Choosing N-representability conditions beyond P, Q and G: 10 electrons in 8 orbitals of the molecule ClC1NN1 with its N3–N4 bond stretched to 1.80 Å

The molecule CH₃ClN₂ (SMILES ClC1NN1, with its heavy atoms numbered from the left), with its N3–N4 bond stretched from 1.44 to 1.80 Å. Bond lengths in Å: N3–H6, N4–H7 1.02. We keep 10 electrons in 8 localized RHF/6-31G* orbitals, and freeze the other 30. Filled in the mean field: 1 = σ(N3–H6), 2 = σ(N4–H7), 3 = σ(N3–N4), 4 = sp(N3), 5 = sp(N4). Empty: 6 = σ*(N3–N4), 7 = σ*(N3–H6), 8 = σ*(N4–H7).

H = Σ h_pq E_pq + ½ Σ (pq|rs)(E_pq E_rs − δ_qr E_ps), where E_pq = a_p†a_q + b_p†b_q, and a and b annihilate up and down electrons. Our bounds are for this finite model, defined by these rounded integrals, with h_pq = h_qp, (pq|rs) = (qp|rs) = (rs|pq) and all others zero. Repulsion integrals under 15 were replaced by their mean field. All energies are in millihartree.
h11 = −4430, h22 = −4430, h33 = −4479, h44 = −4200, h55 = −4200, h66 = −4274, h77 = −3268, h88 = −3268, h12 = −26, h13 = −125, h14 = −212, h15 = 16, h16 = −105, h17 = −528, h23 = −125, h24 = 16, h25 = −212, h26 = 105, h28 = −528, h34 = −117, h35 = −117, h45 = −28, h46 = −171, h47 = −49, h56 = 171, h58 = −49, h67 = 18, h68 = −18, h78 = −41
(11|11) = 778, (11|22) = 251, (11|33) = 421, (11|44) = 512, (11|55) = 232, (11|66) = 443, (11|77) = 682, (11|88) = 236, (22|22) = 778, (22|33) = 421, (22|44) = 232, (22|55) = 512, (22|66) = 443, (22|77) = 236, (22|88) = 682, (33|33) = 541, (33|44) = 445, (33|55) = 445, (33|66) = 541, (33|77) = 386, (33|88) = 386, (44|44) = 765, (44|55) = 251, (44|66) = 481, (44|77) = 491, (44|88) = 220, (55|55) = 765, (55|66) = 481, (55|77) = 220, (55|88) = 491, (66|66) = 582, (66|77) = 409, (66|88) = 409, (77|77) = 664, (77|88) = 225, (88|88) = 664
(13|13) = 23, (14|14) = 27, (16|16) = 27, (17|17) = 170, (23|23) = 23, (25|25) = 27, (26|26) = 27, (28|28) = 170, (34|34) = 33, (35|35) = 33, (36|36) = 185, (46|46) = 45, (47|47) = 34, (56|56) = 45, (58|58) = 34, (67|67) = 17, (68|68) = 17
(11|14) = 23, (11|17) = 55, (11|23) = 16, (11|26) = −15, (11|36) = 147, (11|47) = 43, (11|56) = −25, (22|13) = 16, (22|16) = 15, (22|25) = 23, (22|28) = 55, (22|36) = −147, (22|46) = 25, (22|58) = 43, (33|13) = 22, (33|16) = 22, (33|17) = 84, (33|23) = 22, (33|26) = −22, (33|28) = 84, (33|34) = 25, (33|35) = 25, (33|46) = 32, (33|56) = −32, (44|14) = 27, (44|17) = 140, (44|26) = −15, (44|28) = 25, (44|34) = 15, (44|36) = 169, (44|47) = −18, (44|56) = −28, (44|67) = −21, (55|16) = 15, (55|17) = 25, (55|25) = 27, (55|28) = 140, (55|35) = 15, (55|36) = −169, (55|46) = 28, (55|58) = −18, (55|68) = 21, (66|16) = 16, (66|17) = 103, (66|26) = −16, (66|28) = 103, (66|34) = 16, (66|35) = 16, (66|46) = 24, (66|56) = −24, (77|36) = 132, (77|47) = 34, (77|56) = −22, (88|36) = −132, (88|46) = 22, (88|58) = 34
(13|16) = 24, (13|46) = 15, (13|67) = 16, (14|17) = 18, (14|47) = 23, (16|46) = 17, (16|67) = 19, (17|36) = 58, (23|26) = −24, (23|56) = −15, (23|68) = −16, (25|28) = 18, (25|58) = 23, (26|56) = 17, (26|68) = 19, (28|36) = −58, (34|46) = 36, (35|56) = −36

How cheaply can we bound the energy E of the lowest singlet to within 1.5? The variational 2-RDM (two-electron reduced density matrix) lower bound, or bootstrap, is a semidefinite program. Its unknowns are the one- and two-body moments (expectation values), and it minimizes ⟨H⟩ under conditions that the true state meets. The moments that it finds, the minimizer, need not be those of any state. They can be taken real, and averaged over spin rotations. We start with the sum rules ⟨N⟩ = 10, ⟨E_pq N⟩ = 10⟨E_pq⟩ and ⟨S²⟩ = 0, and with ⟨O†O⟩ ≥ 0 for every O that removes two electrons (the P condition), adds two (Q) or moves one (G). At each step we try further conditions, going on to larger ones, up to a limit, if none gains much. We shortlist them by their results, and from that list keep the cheapest that meets the target, or else the cheapest that gains at least three quarters as much as the best.

For orbital 1, say, α1 = a1†a1, β1 = b1†b1, α1′ = 1 − α1, n1 = E11, m1 = 2 − n1, S1 is its spin, and z1, s1 and d1 project on zero, single and double occupation. A configuration lists the number of electrons in each orbital. The upper bound comes from a truncated configuration-interaction (CI) trial state, here multireference CISD (up to two electrons moved from 22222000 or 22022200), at −25379.73. Its main configurations, with their weights rounded down, are 22222000 93.4%, 22022200 3.8%, 02222020 0.70%, 20222002 0.70%, 12122110 0.25%, 21122101 0.25%. We build several such states with the help of full CI, which is affordable here, and pick one with a small error. Full CI also guides the search, by showing how much is left to gain. Numbers are computed in floating point unless they are called proved. Proved bounds are rounded outwards. Unproved energies and gains can be off by 1 in their last digit, as we round them so that they add up. Working uses the printed numbers, an expectation value given without working uses the unrounded moments, and a 0 may be a small number rounded.

Step 1. P, Q and G give −25386.36, which leaves a gap of 6.63. We show a few of the moments, rounded, in units of 10⁻⁴. We mostly pick ones that differ a lot from the trial state's, or that a test below depends on.
moment | meaning | trial state | minimizer
m1n7 | holes in σ(N3–H6) times electrons in σ*(N3–H6) | 332 | 418
m2n8 | holes in σ(N4–H7) times electrons in σ*(N4–H7) | 332 | 418
m5n8 | holes in sp(N4) times electrons in σ*(N4–H7) | 20 | 77
n6n7 | electrons in σ*(N3–N4) times electrons in σ*(N3–H6) | 44 | 276
n7n8 | electrons in σ*(N3–H6) times electrons in σ*(N4–H7) | 0 | 209
E41² | a pair from σ(N3–H6) to sp(N3) | 38 | 77
E71² | a pair from σ(N3–H6) to σ*(N3–H6) | −1705 | −1872
Against the trial state, the minimizer changes the terms of H that move no electrons by +12.5. Among the others, it saves most on moving a pair from σ(N3–H6) to σ*(N3–H6) (−2.8), then a pair from σ(N4–H7) to σ*(N4–H7) (−2.8), then two electrons from σ(N3–H6) and σ(N3–N4) to σ*(N3–N4) and σ*(N3–H6) (−1.6).
With K = n6 + n7 + n8 electrons excited, ⟨K(K − 1)⟩/⟨K⟩ would be 1 for double excitations alone. It is 1.05 in the trial state and 1.90 in the minimizer, whose excitations come in larger bunches.

To find the numbered tests, we scan thousands of simple inequalities at the minimizer, and pick a few that it breaks, favouring short ones with a large estimated gain. For contrast, we sometimes add one that it meets.

Erdahl's T1 condition is ⟨O†O + OO†⟩ ≥ 0 for any sum O of products of three annihilators. The three-body terms cancel.
(1) This tests the amplitude for moving a pair from σ(N3–H6) to sp(N3) with the T1 operators u = a1b1a7 and v = a4b4a7, writing (u,v) for ⟨u†v + vu†⟩.
(u,u) = ⟨α1β1α7 + α1′β1′α7′⟩ = ⟨½ n7 + z1 − ½ m1n7⟩ = ½(235) + 96 − ½(418) = 4.5
(v,v) = ⟨α4β4α7 + α4′β4′α7′⟩ = ⟨½ n7 + z4 − ½ m4n7⟩ = ½(235) + 27 − ½(77) = 106
(u,v) = ⟨a4†b4†b1a1⟩ = ⟨½ E41²⟩ = ½(77) = 38.5
For O = 3u − v, (O,O) = 9(4.5) + 106 − 6(38.5) = −84.5, which is impossible. The trial state gives 27.1.

(2) Let T = S6 + S7 + S8, the spin of σ*(N3–N4), σ*(N3–H6) and σ*(N4–H7), and X = s6 − s7 − s8. If just 6 is singly occupied, X = 1 and a spin is left over, so T² ≥ ¾. Otherwise X ≤ 0. So T² ≥ ¾X.
⟨T² − ¾X⟩ = ⟨(3/2) s7 + (3/2) s8 + 2 S6·S7 + 2 S6·S8 + 2 S7·S8⟩ = (3/2)(29) + (3/2)(29) + 2(−14) + 2(−14) + 2(−5) = 21, so it holds. The trial state gives 71.

(3) An odd number of electrons in σ(N4–H7), sp(N4) and σ*(N4–H7) leaves a net spin. With Y = m2 + m5 − n8 − 1 and T = S2 + S5 + S8, Y + 2Tz is odd, so its square is at least 1, and averaging over rotations gives 3Y² + 4T² ≥ 3.
⟨Y²⟩ = ⟨1 − m2 − m5 + 3 n8 + 2 z2 + 2 z5 + 2 d8 + 2 m2m5 − 2 m2n8 − 2 m5n8⟩ = 10000 − 229 − 82 + 3(235) + 2(96) + 2(27) + 2(103) + 2(44) − 2(418) − 2(77) = 9944
⟨T²⟩ = ⟨¾ s2 + ¾ s5 + ¾ s8 + 2 S2·S5 + 2 S2·S8 + 2 S5·S8⟩ = ¾(36) + ¾(29) + ¾(29) + 2(−5) + 2(−20) + 2(3) = 26.5
⟨3Y² + 4T² − 3⟩ = 3(9944) + 4(26.5) − 30000 = −62, which is impossible. The trial state gives 9.4.

T2 is like T1, but for products of a creator followed by two annihilators. T2′ extends T2 by letting each of its two squares add its own single annihilators, on any of the same orbitals, to O. Braces limit O to some orbitals. Three sets in braces give the orbitals for each of O's three factors. Doublet or quartet limits O to that spin. We can ask that a few orbitals have a positive reduced density matrix, with only the electron numbers and spins that the other orbitals can complete. Its higher moments are new unknowns, shared with any other condition on those orbitals.
A condition's cost is its number of Lagrange multipliers: one for an equation or inequality, and r(r + 1)/2 for each spin block with r rows, which makes 6304 for P, Q and G. Its least eigenvalue is that of its matrix at the current minimizer, in the moments' units, with a row for each distinct product of operators. Its gain is the rise in the bound when we add it and solve again. A density matrix has a row for each allowed state. Higher moments are chosen to make the least eigenvalue as large as possible, even where kept conditions share them.
To search for good orbitals for a type of condition, we estimate the gains of many choices, solve with up to three of the most promising, and list the best. Other candidates may just take the orbitals of a numbered test. In all we solve with 23 conditions, and list 12. From a long list like this one we also drop some at random, but never the best of all.
condition | cost | least eigenvalue | gain
(3) alone | 1 | – | 0.04
density matrix of {2,5,8} | 105 | −0.88 | 0.44
density matrix of {1,4,7} | 105 | −0.88 | 0.44
(2) for every choice of orbitals | 168 | – | 0.00
T2 on {2,6,8}†{8}{2,3,6} | 216 | −17 | 0.27
quartet T2 on {2,3,6,8} | 300 | −28 | 0.58
(1) for every choice of orbitals | 336 | – | 0.34
doublet T1 on {1,4,6}{4,6,7}{1,3,4,7} | 595 | −23 | 0.56
T2′ on {3,6,8}†{2,6,8}{2,6,8} | 675 | −21 | 0.36
T1 on {2,3,5,6,8} | 875 | −24 | 0.83
T2 on {2,3,6,8}†{2,8}{2,3,6,8} | 1386 | −31 | 0.62
T2′ on {2,3,6,8}†{2,8}{2,3,6,8} | 1806 | −46 | 0.72
We keep T1 on {2,3,5,6,8}, and the gap falls to 5.80.

Step 2.
moment | meaning | trial state | minimizer
m1n7 | holes in σ(N3–H6) times electrons in σ*(N3–H6) | 332 | 422
m2n7 | holes in σ(N4–H7) times electrons in σ*(N3–H6) | 1 | 215
n7n8 | electrons in σ*(N3–H6) times electrons in σ*(N4–H7) | 0 | 204
E41² | a pair from σ(N3–H6) to sp(N3) | 38 | 80
E71² | a pair from σ(N3–H6) to σ*(N3–H6) | −1705 | −1879
⟨K(K − 1)⟩/⟨K⟩ is 1.87, against 1.05 in the trial state.

(4) This tests the amplitude for moving a pair from σ(N3–H6) to sp(N3) with the T1 operators u = a1b1a7, v = a4b4a7 and w = a1a3b6.
(u,u) = ⟨α1β1α7 + α1′β1′α7′⟩ = ⟨½ n7 + z1 − ½ m1n7⟩ = ½(237) + 97 − ½(422) = 4.5
(v,v) = ⟨α4β4α7 + α4′β4′α7′⟩ = ⟨½ n7 + z4 − ½ m4n7⟩ = ½(237) + 28 − ½(84) = 104.5
(w,w) = ⟨α1α3β6 + α1′α3′β6′⟩ = ⟨½ n6 + ¼ m1m3 − ¼ m1n6 − ¼ m3n6 + ⅓ S1·S3 − ⅓ S1·S6 − ⅓ S3·S6⟩ = ½(1031) + ¼(163) − ¼(264) − ¼(1743) + ⅓(−7) − ⅓(6) − ⅓(−40) = 63.5
(u,v) = ⟨a4†b4†b1a1⟩ = ⟨½ E41²⟩ = ½(80) = 40
(u,w) = ⟨−a7†b1†b6a3⟩ = ⟨−⅙ E13E76 − ⅓ E73E16⟩ = −⅙(−21) − ⅓(−23) ≈ 11.2
(v,w) = 0
For O = 9u − 3v − w, (O,O) = 81(4.5) + 9(104.5) + 63.5 − 54(40) − 18(11.2) + 6(0) ≈ −993, which is impossible. The trial state gives 270. Mixing in 993/1263 ≈ 79% of the trial state would repair it, so alone it can close at most that much of the gap.

(5) An odd number of electrons in σ(N3–H6), sp(N3) and σ*(N3–H6) leaves a net spin. With Y = m1 + m4 − n7 − 1 and T = S1 + S4 + S7, Y + 2Tz is odd, so 3Y² + 4T² ≥ 3.
⟨Y²⟩ = ⟨1 − m1 − m4 + 3 n7 + 2 z1 + 2 z4 + 2 d7 + 2 m1m4 − 2 m1n7 − 2 m4n7⟩ = 10000 − 231 − 84 + 3(237) + 2(97) + 2(28) + 2(104) + 2(47) − 2(422) − 2(84) = 9936
⟨T²⟩ = ⟨¾ s1 + ¾ s4 + ¾ s7 + 2 S1·S4 + 2 S1·S7 + 2 S4·S7⟩ = ¾(36) + ¾(28) + ¾(29) + 2(−6) + 2(−20) + 2(3) = 23.75
⟨3Y² + 4T² − 3⟩ = 3(9936) + 4(23.75) − 30000 = −97, which is impossible. The trial state gives 9.4.

We solve with 15 conditions, and list 10.
condition | cost | least eigenvalue | gain
(4) alone | 1 | – | 0.21
(5) alone | 1 | – | 0.07
(4) with any coefficients | 6 | −11 | 0.22
density matrix of {1,4,7} | 105 | −0.88 | 0.48
T1 on {1,3,4,7} | 220 | −10 | 0.51
density matrix of {1,4,6,7} | 902 | −1.0 | 1.57
doublet T1 on {1,7,8}{1,3,6,8}{2,3,6,7,8} | 1711 | −40 | 0.52
T2′ on {1,3,4,6,7}†{7}{1,3,4,6,7} | 1750 | −24 | 0.75
T2′ on {2,3,6,8}†{2,8}{2,3,6,8} | 1806 | −17 | 0.25
quartet T2 on {1,3,6,7}†{1,3,6,7,8}{2,3,6,7,8} | 1830 | −41 | 0.94
We keep the density matrix of {1,4,6,7}, and the gap falls to 4.23.

Step 3.
moment | meaning | trial state | minimizer
m1n8 | holes in σ(N3–H6) times electrons in σ*(N4–H7) | 1 | 193
m2n7 | holes in σ(N4–H7) times electrons in σ*(N3–H6) | 1 | 158
n6n8 | electrons in σ*(N3–N4) times electrons in σ*(N4–H7) | 44 | 234
n7n8 | electrons in σ*(N3–H6) times electrons in σ*(N4–H7) | 0 | 179
E82² | a pair from σ(N4–H7) to σ*(N4–H7) | −1705 | −1832
⟨K(K − 1)⟩/⟨K⟩ is 1.59, against 1.05 in the trial state.

(6) This tests the amplitude for moving an electron from σ(N4–H7) to σ*(N3–N4) with the T2 operators u = E62a8, v = E68a2 and w = n7a8.
(u,u) = ⟨n8 + ½ m2n6 − ½ m2n8 − ½ n6n8 − 2 S2·S6⟩ = 231 + ½(214) − ½(388) − ½(234) − 2(10) = 7
(v,v) = ⟨n8 + ½ m2n6 − ½ m2n8 − ½ n6n8 − 2 S6·S8⟩ = 231 + ½(214) − ½(388) − ½(234) − 2(−10) = 47
(w,w) = ⟨n7 + 2 d7⟩ = 228 + 2(96) = 420
(u,v) = ⟨−½ n8 − ¼ m2n6 + ¼ m2n8 + ¼ n6n8 + S2·S6 − S2·S8 + S6·S8⟩ = −½(231) − ¼(214) + ¼(388) + ¼(234) + 10 − (−22) + (−10) = 8.5
(u,w) = ⟨E62n7⟩ = −84
(v,w) = ⟨−½ E62n7⟩ = −½(−84) = 42
For O = 5u − v + w, (O,O) = 25(7) + 47 + 420 − 10(8.5) + 10(−84) − 2(42) = −367, which is impossible. The trial state gives 1001.

(7) This tests the amplitude for moving an electron from σ(N4–H7) to σ*(N3–N4) with the T1 operators u = a3a6a7, v = a1a2a7 and w = a2a3a7.
(u,u) = ⟨α3α6α7 + α3′α6′α7′⟩ = ⟨½ m3 − ¼ m3n6 − ¼ m3n7 + ¼ n6n7 + ⅓ S3·S6 + ⅓ S3·S7 + ⅓ S6·S7⟩ = −1, which is already impossible
(v,v) = ⟨α1α2α7 + α1′α2′α7′⟩ = ⟨½ n7 + ¼ m1m2 − ¼ m1n7 − ¼ m2n7 + ⅓ S1·S2 + ⅓ S1·S7 + ⅓ S2·S7⟩ = 9
(w,w) = ⟨α2α3α7 + α2′α3′α7′⟩ = ⟨½ n7 + ¼ m2m3 − ¼ m2n7 − ¼ m3n7 + ⅓ S2·S3 + ⅓ S2·S7 + ⅓ S3·S7⟩ = 82
(u,v) = ⟨a3†a6†a2a1⟩ = ⟨⅙ E31E62 − ⅙ E61E32⟩ = −5
(u,w) = ⟨a6†a2α3′ − a6†a2α7⟩ = ⟨⅙ E62m3 − ⅙ E62n7 + ⅙ E63E32 + ⅙ E72E67⟩ = 18
(v,w) = ⟨a3†a1α2′ − a3†a1α7⟩ = ⟨⅙ E31m2 − ⅙ E31n7 + ⅙ E32E21 + ⅙ E71E37⟩ = 23
For O = 3u + 2v − w, (O,O) = 9(−1) + 4(9) + 82 + 12(−5) − 6(18) − 4(23) = −151, which is impossible. The trial state gives 126. So alone it can close at most 151/277 ≈ 55% of the gap.

We solve with 26 conditions, and list 12.
condition | cost | least eigenvalue | gain
(7) alone | 1 | – | 0.05
T2 on {6,7}†{8}{2,7} | 46 | −6.3 | 0.02
density matrix of {2,3,6,8} | 902 | −0.68 | 0.62
T2′ on {2,3,6,8}†{2,8}{2,3,6,8} | 1806 | −19 | 0.28
quartet T2 on {1,3,6,7}†{1,3,6,7,8}{2,3,6,7,8} | 1830 | −32 | 0.42
T2′ on {2,3,6,8} | 2928 | −22 | 0.37
quartet T2 on {1,2,3,4,5,6}†{1,3,6,7,8}{2,3,6,7,8} | 4095 | −32 | 0.63
T2 on {1,2,3,6,7}†{1,2,3}{1,6,7} | 4475 | −37 | 0.34
T2 on {1,2,3,4,6,8}†{2,6,8}{2,3,6,7,8} | 9486 | −40 | 0.70
quartet T2 on {1,3,4,5,6}†{1,3,4,5,6,7,8}{2,3,4,5,6,7,8} | 9870 | −34 | 0.83
T2′ on {2,3,5,6,8} | 10455 | −31 | 0.95
all of T1 | 15792 | −51 | 0.84
We keep quartet T2 on {1,3,4,5,6}†{1,3,4,5,6,7,8}{2,3,4,5,6,7,8}, and the gap falls to 3.40.

Step 4.
moment | meaning | trial state | minimizer
m1n8 | holes in σ(N3–H6) times electrons in σ*(N4–H7) | 1 | 94
n6n8 | electrons in σ*(N3–N4) times electrons in σ*(N4–H7) | 44 | 174
n7n8 | electrons in σ*(N3–H6) times electrons in σ*(N4–H7) | 0 | 86
E71² | a pair from σ(N3–H6) to σ*(N3–H6) | −1705 | −1795
E82² | a pair from σ(N4–H7) to σ*(N4–H7) | −1705 | −1812
Against the trial state, the minimizer changes the terms of H that move no electrons by +8.8. Among the others, it saves most on moving a pair from σ(N4–H7) to σ*(N4–H7) (−1.8), then a pair from σ(N3–H6) to σ*(N3–H6) (−1.5), then two electrons from σ(N3–H6) and σ(N3–N4) to σ*(N3–N4) and σ*(N3–H6) (−1.4).
⟨K(K − 1)⟩/⟨K⟩ is 1.37, against 1.05 in the trial state.

condition | cost | least eigenvalue | gain
doublet T1 on {4,7,8}{1,2,3,4,5,6,8}{1,2,3,5,6,7,8} | 8256 | −5.9 | 0.07
T2 on {2,3,5,6,8}†{2,3,5,8}{2,3,5,6,8} | 8535 | −9.4 | 0.38
T2′ on {2,3,5,6,8} | 10455 | −20 | 0.66
doublet T1 | 14196 | −11 | 0.26
all of T1 | 15792 | −11 | 0.28
T2 on {1,2,3,4,5,6,8}†{2,3,5,8}{1,3,5,6,7,8} | 45402 | −24 | 0.91
We keep T2 on {1,2,3,4,5,6,8}†{2,3,5,8}{1,3,5,6,7,8}, and the gap falls to 2.49.

Step 5.
moment | meaning | trial state | minimizer
n6 | electrons in σ*(N3–N4) | 941 | 990
m2n7 | holes in σ(N4–H7) times electrons in σ*(N3–H6) | 1 | 38
n7n8 | electrons in σ*(N3–H6) times electrons in σ*(N4–H7) | 0 | 33
E71² | a pair from σ(N3–H6) to σ*(N3–H6) | −1705 | −1787
E71E63 | electrons from σ(N3–H6) to σ*(N3–H6) and from σ(N3–N4) to σ*(N3–N4) | −996 | −1109

condition | cost | least eigenvalue | gain
doublet T1 | 14196 | −5.6 | 0.11
all of T1 | 15792 | −5.6 | 0.11
T2′ on {1,3,4,6,7,8}†{1,3,4,5}{2,3,4,6,7} | 32281 | −6.1 | 0.51
We keep T2′ on {1,3,4,6,7,8}†{1,3,4,5}{2,3,4,6,7}, and the gap falls to 1.98.

Step 6.
moment | meaning | trial state | minimizer
m2n6 | holes in σ(N4–H7) times electrons in σ*(N3–N4) | 58 | 86
m2n7 | holes in σ(N4–H7) times electrons in σ*(N3–H6) | 1 | 32
m2n8 | holes in σ(N4–H7) times electrons in σ*(N4–H7) | 332 | 361
n7n8 | electrons in σ*(N3–H6) times electrons in σ*(N4–H7) | 0 | 31
E71² | a pair from σ(N3–H6) to σ*(N3–H6) | −1705 | −1783

(8) An odd number of electrons in σ(N4–H7), sp(N4), σ*(N3–N4) and σ*(N4–H7) leaves a net spin. With Y = m2 + m5 − n6 − n8 + 1 and T = S2 + S5 + S6 + S8, Y + 2Tz is odd, so 3Y² + 4T² ≥ 3.
⟨Y²⟩ = ⟨1 + 3 m2 + 3 m5 − n6 − n8 + 2 z2 + 2 z5 + 2 d6 + 2 d8 + 2 m2m5 − 2 m2n6 − 2 m2n8 − 2 m5n6 − 2 m5n8 + 2 n6n8⟩ = 10000 + 3(203) + 3(55) − 976 − 213 + 2(81) + 2(18) + 2(453) + 2(89) + 2(7) − 2(86) − 2(361) − 2(85) − 2(36) + 2(83) = 9911
⟨T²⟩ = ⟨¾ s2 + ¾ s5 + ¾ s6 + ¾ s8 + 2 S2·S5 + 2 S2·S6 + 2 S2·S8 + 2 S5·S6 + 2 S5·S8 + 2 S6·S8⟩ = ¾(41) + ¾(19) + ¾(71) + ¾(35) + 2(−3) + 2(2) + 2(−22) + 2(−3) + 2(0) + 2(−7) = 58.5
⟨3Y² + 4T² − 3⟩ = 3(9911) + 4(58.5) − 30000 = −33, which is impossible. The trial state gives 2.5.

condition | cost | least eigenvalue | gain
(8) alone | 1 | – | 0.03
density matrix of {2,5,6,8} | 902 | −0.06 | 0.13
quartet T2 on {1,2,3,4,6,7,8} | 10878 | −1.6 | 0.05
all of T1 | 15792 | −2.5 | 0.07
T2′ on {1,2,3,4,5,6,8}†{2,3,5,6,7}{1,2,3,5,6,7,8} | 64816 | −10 | 0.62
We keep T2′ on {1,2,3,4,5,6,8}†{2,3,5,6,7}{1,2,3,5,6,7,8}, and the gap falls to 1.36.

These six additions cost 154146, and meet the target. Leaving out each addition in turn would lose 0.00, 0.12, 0.00, 0.00, 0.02 and 0.62. So T2 on {1,2,3,4,5,6,8}†{2,3,5,8}{1,3,5,6,7,8}, the costliest that the target can spare, could now be dropped, which would save 45402 and leave a gap of 1.36. For comparison, P, Q and G would leave 3.96 with all of T1 at a cost of 15792, or 1.00 with all of T2′ at a cost of 164856.

For the conditions that we kept, the Lagrange multipliers write H as a constant plus terms with nonnegative expectation values (a sum-of-squares certificate, too long to print). Rounding them and the trial state, checking in exact arithmetic and rounding the result outwards proves −25381.09 ≤ E ≤ −25379.72.
Evaluating the certificate in the trial state shows where the remaining gap is, rounded so as to add up: 0.02 in P, 0.15 in Q, 0.38 in G, 0.05 in the density matrix of {1,4,6,7}, 0.01 in quartet T2 on {1,3,4,5,6}†{1,3,4,5,6,7,8}{2,3,4,5,6,7,8}, 0.05 in T2 on {1,2,3,4,5,6,8}†{2,3,5,8}{1,3,5,6,7,8}, 0.07 in T2′ on {1,3,4,6,7,8}†{1,3,4,5}{2,3,4,6,7} and 0.63 in T2′ on {1,2,3,4,5,6,8}†{2,3,5,6,7}{1,2,3,5,6,7,8}. The other condition has under 0.01. Full CI gives −25380.56, so 0.83 of the gap is the trial state's own error.